Ground-state conditions on ⟨X⟩ for the transverse-field Ising ferromagnet on the Kekulé honeycomb lattice, J = (−0.8, −1), h = 3

Spins 1/2 with Pauli matrices X, Y, Z sit on the infinite Kekulé honeycomb lattice. Its 2D cell has six sites (A1 to A6), and A6(0,−1) is A6 shifted by (0,−1) cells. Each cell's nine bonds form two symmetry classes:
class 1, J₁ = −0.8: A1–A2, A1–A4, A2–A3, A3–A6, A4–A5, A5–A6 (making hexagons)
class 2, J₂ = −1: A1–A6(0,−1), A2–A5(1,−1), A3–A4(1,0) (making dimers)
H = Σ J ZᵢZⱼ − h Σ Xᵢ counts each bond once, with h = 3. Bound x, the mean of ⟨X⟩ over the sites, from both sides, for every periodic state that has the least energy per site, e.

Bounds and ranges are rounded outwards (lower ends down, upper ends up). Widths and percentages come from the printed numbers.

Let z₁, z₂ be the means of ⟨ZZ⟩ over each class and x that of ⟨X⟩ over the sites. Then e = −0.8 z₁ − 0.5 z₂ − 3x. A ground state is stationary, ⟨[H, O]⟩ = 0 for any local O. It is also stable, ⟨P†[H, P]⟩ ≥ 0, as no local operator P can lower its energy (Bratteli–Kishimoto–Robinson). Both conditions are linear in the state, so they survive averaging over symmetries.

Call A1 site 0 and its neighbours A2, A4, A6(0,−1) sites 1 to 3. Then
  [H, Z₀]/2i = 3Y₀
  [H, Y₀]/2i = −3Z₀ + 0.8 X₀Z₁ + 0.8 X₀Z₂ + X₀Z₃
For P = aZ₀ + ibY₀, stability reads a²(3x) + 2ab(3) + b²(3x + 1.6 z₁ + z₂) ≥ 0 for all real a and b. So x > 0 and, since |⟨ZZ⟩| ≤ 1, the determinant gives 3x² + 2.6 x ≥ 3. That alone proves x ≥ 0.656.
Stationarity of Y₀Z₁, with equivalent strings merged, is
  0.8 x + 3⟨Y₀Y₁⟩ − 3z₁ + 0.8 ⟨X₀Z₁Z₂⟩ + ⟨X₀Z₁Z₃⟩ = 0.

Any state bounds e from above. These repeat a unit along the given cell vectors, perhaps with commuting or disjoint gates on top, so that interval arithmetic can evaluate them on the infinite lattice.
optimized unit | repeated by | e ≤
six unentangled spins | (1,0) (0,1) | −3 + 10⁻⁶
six spins with 9 commuting gates exp(−iθSᶻSᶻ), one a bond, in local axes | (1,0) (0,1) | −3.0917
one 14-site and one 10-site cluster | (2,−2) (1,1) | −3.0734
one 14-site and one 10-site cluster joined by six 4-site gates | (2,−2) (1,1) | −3.0952

The matrix ⟨P†Q⟩ over any list of operators is positive semidefinite in every state. A ground state averaged over symmetries keeps its energy, so entries can be equated under translations and 12 point operations, and many vanish or coincide by spin symmetries and time reversal. Optimizing over the remaining entries, or moments, is a semidefinite program, whose dual certificate is verified in interval arithmetic. The list is centred on A1, with 1 included, and reach is the sum of an operator's sites' distances from the centre, in bonds. This positivity uses X, Y, Z to reach 3 (57); H's own bond strings to reach 7 (36); other Pauli strings on bonds to reach 3 (72); products of spins two steps apart to reach 2 (81). Stability uses X, Y, Z to reach 3 (57); bond strings to reach 1 (27). The equations come from those short products O of two listed operators whose commutator needs no new moment. Each row minimizes and maximizes x, and also e where no trial energy is assumed.
row | constraints | moments | equations | x | width, of the possible 2 | e | seconds for x
1 | positivity, and e at most the unentangled state's | 1308 | 0 | 0.845 to 1.000 | 7.8% | ≥ −3.0971 | 2
2 | positivity, and e at most the best trial state's | 1308 | 0 | 0.954 to 0.975 | 1.1% | ≥ −3.0971 | 2
3 | positivity and stationarity, with no trial state | 1308 | 66 | −0.967 to 0.967 | 97% | −3.0971 to 3.0971 | 2
4 | row 3, and stability for P on one site | 1308 | 66 | 0.907 to 0.967 | 3.0% | −3.0971 to −3.0047 | 2
5 | row 3, and stability for sums of one-site operators | 1347 | 83 | 0.961 to 0.967 | 0.30% | −3.0970 to −3.0883 | 3
6 | row 5, with bond strings in those sums | 1469 | 131 | 0.965 to 0.967 | 0.10% | −3.0970 to −3.0965 | 4
7 | row 6 without stationarity | 1469 | 0 | 0.964 to 0.968 | 0.20% | −3.0971 to −3.0964 | 3
8 | row 6, and e at most the best trial state's | 1469 | 131 | 0.965 to 0.967 | 0.10% | ≥ −3.0970 | 3
9 | row 8 with longer lists | 3507 | 283 | 0.966 to 0.967 | 0.050% | ≥ −3.0969 | 38

Row 9 takes X, Y, Z to reach 5 (138); three-spin products to reach 2 (81) for positivity and X, Y, Z to reach 4 (93) for stability. The trial energy alone (row 2) leaves a window of 0.021, stability and stationarity alone (row 6) leave 0.002, and together (row 8) they leave 0.002. With no wavefunction at all, the conditions prove e ≤ −3.0965, which beats every trial state here.

The rows' certificates aren't printed. Row 9 gives the best lower bound on e, and row 6 the best upper one. So −3.0969 ≤ e ≤ −3.0965. Quantum Monte Carlo on 864 sites at temperature 1/10 gives an uncertified −3.0969 ± 0.0007.
The result is 0.966 ≤ x ≤ 0.967, from row 9. The unentangled state has 1.000, which is ruled out, and the best trial state has 0.968, which is ruled out. Row 8 also bounds other symmetry-averaged means:
mean | proved range
z₁ | 0.138 to 0.142
z₂ | 0.171 to 0.174
ZZ on A1–A3 (2 steps apart) | 0.028 to 0.035
ZZ on A1–A3(−1,0) (2 steps apart) | 0.036 to 0.041
ZZ on A1–A6 (3 steps apart) | 0.009 to 0.019
ZZ on A1–A2(−1,0) (3 steps apart) | 0.015 to 0.023

At other fields, row 6 needs no trial state to give:
h | x | e | width of e's range, relative to its lower end
1 | 0.400 to 0.771 | −1.4982 to −1.2327 | 18%
2 | 0.869 to 0.922 | −2.1556 to −2.1443 | 0.52%
4 | 0.981 to 0.982 | −4.0720 to −4.0718 | 0.0049%
5 | 0.988 to 0.989 | −5.0574 to −5.0572 | 0.0040%
7 | 0.994 to 0.995 | −7.0409 to −7.0407 | 0.0028%